Two electrons in a plane and a fixed charge of −0.5 in a trap: a lower bound from the local energy, built term by term

Electrons 1 and 2 move in the xy plane around a fixed centre of charge −0.5. Their distances from it are a and b, and from each other u, and ∇ acts on the coordinates of both. A harmonic trap of frequency 0.15 pulls both towards the centre. E is the ground-state energy. In atomic units
  H = −∇²/2 + V, with V = 1/(2a) + 1/(2b) + 1/u + 9a²/800 + 9b²/800.
A large variational calculation gives E ≈ 0.986437 (computed). The task is to prove a lower bound without a basis set.

The configurations are |a − b| ≤ u ≤ a + b. The cosines of the triangle's angles at 1, 2 and the centre are c₁ = (a² + u² − b²)/(2au), c₂ = (b² + u² − a²)/(2bu) and c = (a² + b² − u²)/(2ab). The lowest state is unique and has no nodes, so it is a function of a, b and u that is symmetric in a and b. With Δ = ∇²,
  |∇a|² = 1, |∇b|² = 1, |∇u|² = 2, ∇a·∇b = 0, ∇a·∇u = c₁, ∇b·∇u = c₂, Δa = 1/a, Δb = 1/b, Δu = 2/u.

The local energy of φ = exp(−S) is
  W = Hφ/φ = V + ΔS/2 − |∇S|²/2.
For any state ψ of this form, integration by parts gives ⟨ψ|H − W|ψ⟩ = ∫|∇ψ − ψ∇φ/φ|²/2 ≥ 0, so E ≥ inf W (Barta's inequality). Here S must be finite inside the region. It may have cusps, but no kink across a surface, which would add a delta function to W. W is concave in the coefficients of S, so optimizing them is a convex problem with one constraint for each configuration, and only a few constraints are active. Adding a multiple of f to S changes W at the rate Δf/2 − ∇S·∇f. It can raise the best bound by at most its coefficient times the sum of these rates, weighted by the active constraints' Lagrange multipliers. Limits are for ε → 0⁺. Where W diverges, the constraint is that its leading coefficient is not negative, and the rates are those of that coefficient. The rates use the printed coefficients. Multipliers and optimized values are only computed. The multipliers add up to 1, apart from those where W diverges, and negligible ones are left out. “Proved” means that W ≥ the bound, with its denominators cleared, was verified rigorously for all configurations by Bernstein subdivision. Proved bounds are rounded down, and the gaps and their percentages come from the bounds and E as printed.

Start with S = α(a + b) + βu + γ(a² + b²), for which
  W = (α + 1)/(2a) + (α + 1)/(2b) + (β + 1)/u + 4γ − β² + 9a²/800 + 9b²/800 − (α + 2γa)²/2 − (α + 2γb)²/2 − βc₁(α + 2γa) − βc₂(α + 2γb).
With γ = 0.075, β = −0.2 and α = −0.2, E ≥ 0.898 is proved, which leaves a gap of 0.088 to the computed E.
At the optimum, the active constraints are:
  (1) a = 3.4, b = 3.4, u = 6 (124° apart as seen from the centre): multiplier 1
  (2) a = 2/ε, b = 1/ε, u = 1/ε (both far away, in line on the same side of the centre): ε²W → 9/160 − 10γ², multiplier 1.3
Constraint (1) lies on a = b, where
  W = −β²(4b² − u²)/(4b²) + (α + 1)/b + (β + 1)/u + 4γ + 9b²/400 − (α + 0.5βu/b + 2γb)².

Each new term comes from a scan of simple ones, with constants sized from the variational wave function. Every candidate in turn is added, with all the coefficients roughly optimized, and one is picked by how much of the gap it closes, with a penalty for a long Δf. The other candidates shown are sampled afterwards, favouring those that gain, but leaving out any that beat it or nearly tie. Pairs of the candidates shown are tried too, though some may be skipped. A pair is kept only if it looks clearly better than those tried that include the term picked and have no tiny coefficient. The search also tries dropping a term that it added earlier, or changing any constant in it. These tries are reported only when they are adopted.

Round 1. About 120 candidates are tried for a term δf, including these:
  f = a²/(3 + a) + b²/(3 + b), Δf = 4/(3 + a) − 5a/(3 + a)² + 2a²/(3 + a)³ + 4/(3 + b) − 5b/(3 + b)² + 2b²/(3 + b)³.
  f = ln(50 + a²) + ln(50 + b²), Δf = 4/(50 + a²) − 4a²/(50 + a²)² + 4/(50 + b²) − 4b²/(50 + b²)².
  f = ln(5 + a − b + u) + ln(5 − a + b + u), Δf = 1/(a(5 + a − b + u)) − 1/(b(5 + a − b + u)) + 2/(u(5 + a − b + u)) − 2(2 + c₁ − c₂)/(5 + a − b + u)² − 1/(a(5 − a + b + u)) + 1/(b(5 − a + b + u)) + 2/(u(5 − a + b + u)) − 2(2 − c₁ + c₂)/(5 − a + b + u)².
One more from the sample is left out, because its weighted sum of rates is unreliable.
With all the coefficients optimized again:
  f | rates at (1), (2) | weighted sum | best δ | bound
  a²/(3 + a) + b²/(3 + b) | 0.090, 0 | 0.09 | 0.84 | 0.951
  ln(50 + a²) + ln(50 + b²) | 0.023, 0 | 0.023 | 2.6 | 0.945
  ln(5 + a − b + u) + ln(5 − a + b + u) | −0.029, 0 | −0.029 | −2.1 | 0.963
Keep ln(5 + a − b + u) + ln(5 − a + b + u), so that S = α(a + b) + βu + γ(a² + b²) + δ(ln(5 + a − b + u) + ln(5 − a + b + u)).
With δ = −2.1, γ = 0.075, β = 0.12 and α = −0.193, E ≥ 0.963 is proved, which leaves a gap of 0.023.
At the optimum, the active constraints are:
  (1) a = 3.215, b = 3.215, u = 6.43 (in line on opposite sides of the centre): multiplier 0.56
  (2) a = 6.55, b = 2.02, u = 6 (65° apart as seen from the centre): multiplier 0.44
Constraint (1) lies on a = 0.5u, b = 0.5u, where
  W = (2α + β + 3)/u + 4γ + 9u²/1600 + 2δ/(u(5 + u)) − 4δ/(5 + u)² − (α + β + γu + 2δ/(5 + u))².

Round 2. About 110 candidates are tried for a term ηf, including these:
  f = u²/(20 + u), Δf = 8/(20 + u) − 10u/(20 + u)² + 4u²/(20 + u)³.
  f = b²/(3 + a + u) + a²/(3 + b + u).
  f = a²/(3 + a) + b²/(3 + b).
  f = ln(3 + a + b), Δf = 1/(a(3 + a + b)) + 1/(b(3 + a + b)) − 2/(3 + a + b)².
  f = (b − u)²/(3 + a)² + (a − u)²/(3 + b)².
  f = au/(50 + a + b + u) + bu/(50 + a + b + u).
With all the coefficients optimized again:
  f | rates at (1), (2) | weighted sum | best η | bound
  u²/(20 + u) | 0.074, 0.0068 | 0.044 | 0.10 | 0.9665
  b²/(3 + a + u) + a²/(3 + b + u) | 0.22, −0.52 | −0.11 | −0.052 | 0.9672
  a²/(3 + a) + b²/(3 + b) | 0.25, −0.26 | 0.026 | 0.43 | 0.9695
  ln(3 + a + b) | 0.013, −0.033 | −0.0072 | −1.4 | 0.9719
  (b − u)²/(3 + a)² + (a − u)²/(3 + b)² | −0.047, 0.032 | −0.012 | no gain (meaning under about 1% of what is left to gain)
  au/(50 + a + b + u) + bu/(50 + a + b + u) | 0.048, −0.031 | 0.013 | 0.54 | 0.9698
Keep ln(3 + a + b), so that S = α(a + b) + βu + γ(a² + b²) + δ(ln(5 + a − b + u) + ln(5 − a + b + u)) + η ln(3 + a + b).
With η = −1.4, δ = −2.5, γ = 0.068, β = 0.207 and α = −0.026, E ≥ 0.9713 is proved, which leaves a gap of 0.015.
At the optimum, the active constraints are:
  (1) a = 4.25, b = 4.15, u = 8.4 (in line on opposite sides of the centre): multiplier 0.37
  (2) a = 2.45, b = 2.45, u = 4.9 (in line on opposite sides of the centre): multiplier 0.33
  (3) a = 6.88, b = 2.15, u = 5.46 (42° apart as seen from the centre): multiplier 0.3

Round 3. About 110 candidates are tried for a term ζf, including these:
  f = u²/(20 + a + b), Δf = 8/(20 + a + b) − u²/(a(20 + a + b)²) − u²/(b(20 + a + b)²) − 4u(c₁ + c₂)/(20 + a + b)² + 4u²/(20 + a + b)³.
  f = ln(5 + u), Δf = 2/(u(5 + u)) − 2/(5 + u)².
  f = b²/(10 + a + u)² + a²/(10 + b + u)².
  f = ln(1 + a) + ln(1 + b), Δf = 1/(a(1 + a)) − 1/(1 + a)² + 1/(b(1 + b)) − 1/(1 + b)².
  f = (b − u)³/(10 + a)² + (a − u)³/(10 + b)².
With all the coefficients optimized again:
  f | rates at (1), (2), (3) | weighted sum | best ζ | bound
  u²/(20 + a + b) | −0.174, 0.236, 0.0361 | 0.024 | 0.037 | 0.9724
  ln(5 + u) | −0.035, 0.044, −0.021 | −0.0047 | −0.24 | 0.9724
  b²/(10 + a + u)² + a²/(10 + b + u)² | 0.0018, 0.013, −0.022 | −0.0016 | −0.41 | 0.9723
  ln(1 + a) + ln(1 + b) | −0.090, 0.13, −0.092 | −0.018 | −0.41 | 0.9768
  (b − u)³/(10 + a)² + (a − u)³/(10 + b)² | 0.058, −0.089, −0.10 | −0.038 | −0.032 | 0.9727
Keep ln(1 + a) + ln(1 + b), so that S = α(a + b) + βu + γ(a² + b²) + δ(ln(5 + a − b + u) + ln(5 − a + b + u)) + η ln(3 + a + b) + ζ(ln(1 + a) + ln(1 + b)).
With ζ = −0.4, η = −1.1, δ = −2.1, γ = 0.066, β = 0.114 and α = 0.069, E ≥ 0.9765 is proved, which leaves a gap of 0.0099.
At the optimum, the active constraints are:
  (1) a = 4.25, b = 4.25, u = 8.5 (in line on opposite sides of the centre): multiplier 0.43
  (2) a = 3.855, b = 1.575, u = 5.43 (in line on opposite sides of the centre): multiplier 0.38
  (3) a = 6.91, b = 2.9, u = 4.66 (31° apart as seen from the centre): multiplier 0.19

Round 4. About 100 candidates are tried for a term κf, including these:
  f = ln(10 + (a − u)²) + ln(10 + (b − u)²).
  f = ln(30 + (a − u)²) + ln(30 + (b − u)²).
  f = ln(3 + a + u) + ln(3 + b + u), Δf = 1/(a(3 + a + u)) + 2/(u(3 + a + u)) − (3 + 2c₁)/(3 + a + u)² + 1/(b(3 + b + u)) + 2/(u(3 + b + u)) − (3 + 2c₂)/(3 + b + u)².
  f = 1/(20 + a + b + u), Δf = −1/(a(20 + a + b + u)²) − 1/(b(20 + a + b + u)²) − 2/(u(20 + a + b + u)²) + 4(2 + c₁ + c₂)/(20 + a + b + u)³.
With all the coefficients optimized again:
  f | rates at (1), (2), (3) | weighted sum | best κ | bound
  ln(10 + (a − u)²) + ln(10 + (b − u)²) | −0.18, 0.070, 0.054 | −0.041 | −0.036 | 0.9777
  ln(30 + (a − u)²) + ln(30 + (b − u)²) | −0.082, 0.030, 0.065 | −0.012 | −0.16 | 0.9782
  ln(3 + a + u) + ln(3 + b + u) | −0.090, 0.11, −0.064 | −0.0091 | −0.47 | 0.9799
  1/(20 + a + b + u) | 0.00066, −0.00094, 0.00069 | 0.000058 | 51 | 0.9794
Keep ln(3 + a + u) + ln(3 + b + u), so that S = α(a + b) + βu + γ(a² + b²) + δ(ln(5 + a − b + u) + ln(5 − a + b + u)) + η ln(3 + a + b) + ζ(ln(1 + a) + ln(1 + b)) + κ(ln(3 + a + u) + ln(3 + b + u)).
With κ = −0.5, ζ = −0.55, η = −0.07, δ = −1.4, γ = 0.0716, β = 0.06 and α = 0.011, E ≥ 0.9797 is proved, which leaves a gap of 0.0067.

So far, S = 0.011(a + b) + 0.06u + 0.0716(a² + b²) − 1.4(ln(5 + a − b + u) + ln(5 − a + b + u)) − 0.07 ln(3 + a + b) − 0.55(ln(1 + a) + ln(1 + b)) − 0.5(ln(3 + a + u) + ln(3 + b + u))
gives E ≥ 0.9797. The gap is 7.6% of the first one. Optimized, all the terms give 0.9799, and leaving out one that was added earlier would give:
  without ln(5 + a − b + u) + ln(5 − a + b + u): 0.9713
  without ln(3 + a + b): 0.9798
  without ln(1 + a) + ln(1 + b): 0.9728

The search went further. Those steps are left out, as each gained little or was not proved, but they did lead to a better bound. The best one proved is E ≥ 0.9819, which leaves a gap of 0.0045, and comes from
  S = −0.0208(a + b) + 0.0154u + 0.074(a² + b²) − 0.68(ln(1 + a) + ln(1 + b)) − 0.93(ln(3 + a + u) + ln(3 + b + u)) − 0.36(ln(2 + a − b + u) + ln(2 − a + b + u)) + 1.26(b/(3 + a + u) + a/(3 + b + u)) − 2.4(a − b)²/(3 + a + b)³.